Frustrating spins 1 on an elongated triangular bipyramid

All 8 sites have spin s = 1. H = Σ J Sᵢ·Sⱼ over 15 bonds:
J = 4 on 1–2, 2–3, 3–6, 4–5, 4–8, 6–8
J = 3 on 1–4, 2–5, 2–7, 5–6
J = x on 1–3, 1–7, 3–7, 4–6, 5–8
As x rises from 0, bound the first point x* at which the ground state's total spin changes.

Bounds are rounded outwards (lower ones down, upper ones up), and the intercepts and slopes of the states' lines are rounded up. Percentages come from the printed bounds.

Write H = A + xB. For x ≤ 0, Lieb–Mattis applies to the sublattices {1,3,5,7,8} and {2,4,6}, of spins 5×1 = 5 and 3×1 = 3, so S = 2. Let E be the lowest energy with S = 2, and F that of the other 8 sectors. Certified diagonalization (<0.1 s) gives, at x = 0:
S | multiplets | energy ≥ | slope ⟨B⟩ ≤
0 | 91 | −40.382 | 0.465
1 | 232 | −42.891 | 2.317
2 | 280 | −45.876 | 4.668
3 | 238 | −39.105 | 4.678
4 | 154 | −29.572 | 4.718
5 | 76 | −17.215 | 4.766
The 3 sectors left out have energy ≥ −2.146.

Split B into solvable pieces, with S(…) summing spins:
  0.5 S(1,3,7)² ≥ 0
  S₄·S₆ ≥ −1×(1 + 1) = −2
  S₅·S₈ ≥ −1×(1 + 1) = −2
Subtract the squares' s(s+1) terms, 1.5×2 = 3. So B ≥ −2 − 2 − 3 = −7. By Weyl, F ≥ −42.891 − 7x while E's state at x = 0 gives E ≤ −45.875 + 4.668x, so x* ≥ 2.984/11.668 ≥ 0.255.

E and F are concave, so they lie above their chords and below their states' lines ⟨A⟩ + x⟨B⟩. The spin holds while one of E's lines is under F's chords, and has changed once one of F's lines is under E's chords. A coarse scan first finds the spin changed at x = 1.5, so start there.
x = 1.5: E ≥ −39.203 with line −45.345 + 4.096x, and F ≥ −40.032 (S = 1) with line −42.357 + 1.551x.
  −45.345 + 4.096x minus F's chord is −2.454 at 0 and 0.831 at 1.5, so x* ≥ 1.5×2.454/3.285 ≥ 1.120.
  −42.357 + 1.551x minus E's chord is 3.519 at 0 and −0.8275 at 1.5, so x* ≤ 1.5×3.519/4.3465 ≤ 1.215.
x = 1.15: E ≥ −40.677 with line −45.636 + 4.313x, and F ≥ −40.603 (S = 1) with line −42.572 + 1.713x.
  [0, 1.15] is safe: at worst, at 1.15, −40.676 < −40.603.
  −45.636 + 4.313x minus F's chord is −0.07305 at 1.15 and 0.8655 at 1.5, so x* ≥ 1.15 + 0.35×0.07305/0.93855 ≥ 1.1772.
  −42.572 + 1.713x minus E's chord is 0.07495 at 1.15 and −0.7995 at 1.5, so x* ≤ 1.15 + 0.35×0.07495/0.87445 ≤ 1.1800.

So 1.1772 ≤ x* ≤ 1.1800. The width is 0.24% of the lower end, and Weyl's bound reached 22% of that end. To first order in x, S = 1 would cross at (−42.891 + 45.876)/(4.668 − 2.317) ≈ 1.27. Classical spins start to cant near 1.14. Further diagonalization finds a ground state with S = 1 at x = 1.19 and 1.5; S = 0 at x = 3, 4.5 and 6; S = 1 at x = 9, 15 and 30.